Stability against breakup of ⁷Li p̄ K⁻ K⁻

Four point charges move in continuous three-dimensional space, with H = Σ pᵢ²/2mᵢ + Σᵢ<ⱼ qᵢqⱼ/rᵢⱼ and ħ = 1. Particles 1 to 4 are ⁷Li, p̄, K⁻, K⁻, with charges +3, −1, −1, −1 and masses 61.84, 8.88, 4.672, 4.672 in muon masses, so that energies are in muonic hartree. Only Coulomb forces act, and nothing decays. E is the bottom of the spectrum, at zero total momentum, with identical particles symmetric in space. Labels such as 12 name groups of particles. Is there a bound state, and by how much?

All bounds are rounded outwards (lower ones down, upper ones up). Percentages come from the printed numbers and, except the first trial function's, are rounded down.

By the HVZ theorem the continuum starts at the lowest breakup into two fragments. A trial energy proves binding only against lower bounds on those. A fragment with no attraction counts as 0, and a pair with attraction −g/r and ν = 1/mᵢ + 1/mⱼ has −g²/(2ν). Triples are bounded below by a verified local energy (Barta) or by their pairs. Upper bounds come from Gaussians or from their own breakups. Rounded outwards:
12 (⁷Li p̄): g = 3, ν = 1/61.84 + 1/8.88, energy [−34.943, −34.942]
13 (⁷Li K⁻), 14: g = 3, ν = 1/61.84 + 1/4.672, energy [−19.548, −19.547]
123 (⁷Li p̄ K⁻), 124: [−45.246, −45.159], at least 29% below its pair 12
134 (⁷Li K⁻ K⁻): [−31.615, −31.561], at least 61% below its pair 13

The breakups, up to symmetry, are:
fragments | their charges | energy
123 + 4 | +1, −1 | [−45.246, −45.159]
12 + 34 | +2, −2 | [−34.943, −34.942]
134 + 2 | +1, −1 | [−31.615, −31.561]
13 + 24 | +2, −2 | [−19.548, −19.547]
234 + 1 | −3, +3 | 0
The lowest is 123 + 4. If the lowest breakup has oppositely charged fragments, their 1/r tail binds them. Here every breakup is of that type. So the system is bound whatever a trial function gives.

A first trial function is exp(−Σ aᵢⱼrᵢⱼ²), with a₁₂ = 150, a₁₃ = a₁₄ = 17 and the rest zero. Its kinetic energy is (3/2)Σaν ≈ (3/2)(150 × 0.1288 + 2 × 17 × 0.2302) ≈ 40.7. Each ⟨1/r⟩ is √(8/(πΩ)), where Ω is the pair's resistance in a network of conductances aᵢⱼ: Ω₁₂ = 0.006667, Ω₁₃ = Ω₁₄ = 0.05882, Ω₂₃ = Ω₂₄ = 0.06549, Ω₃₄ = 0.1176. The potential energy is −3 × 19.54 − 6 × 6.580 + 2 × 6.236 + 4.653 ≈ −81.0. The total, about −40.3, is 11% short of −45.246.

Sums of such Gaussians, symmetrized and with every aᵢⱼ locally optimized as a random search adds terms, under a growing cap on their widths, give in ball arithmetic the upper bounds U. Margins are relative, and rounded down.
Gaussians | U | margin below −45.246 | below −45.159 (no proof) | seconds
1 | −41.7 | −7.84% | −7.66% | 0.04
3 | −47.8 | 5.64% | 5.84% | 0.1
8 | −49.4 | 9.18% | 9.39% | 0.6
20 | −49.741 | 9.93% | 10.1% | 2.0
60 | −49.801 | 10.0% | 10.2% | 5.2
200 | −49.805 | 10.0% | 10.2% | 20

U first passes −45.246 with three Gaussians. The system is bound, by at least 4.55. A separate splitting of H into triples gives E ≥ −50.29, so the binding energy is at most 5.14.

In the last trial state (⟨1/r⟩ is rounded so as to raise the energy, and ⟨r⟩ is uncertified):
pairs | qᵢqⱼ | ⟨1/r⟩ | ⟨r⟩ | ⟨r⟩ of the pair alone
12 | −3 | 21.998 | 0.0697 | 0.0644
13, 14 | −3 | 8.8219 | 0.184 | 0.115
23, 24 | +1 | 7.2009 | 0.201 | –
34 | +1 | 4.9158 | 0.278 | –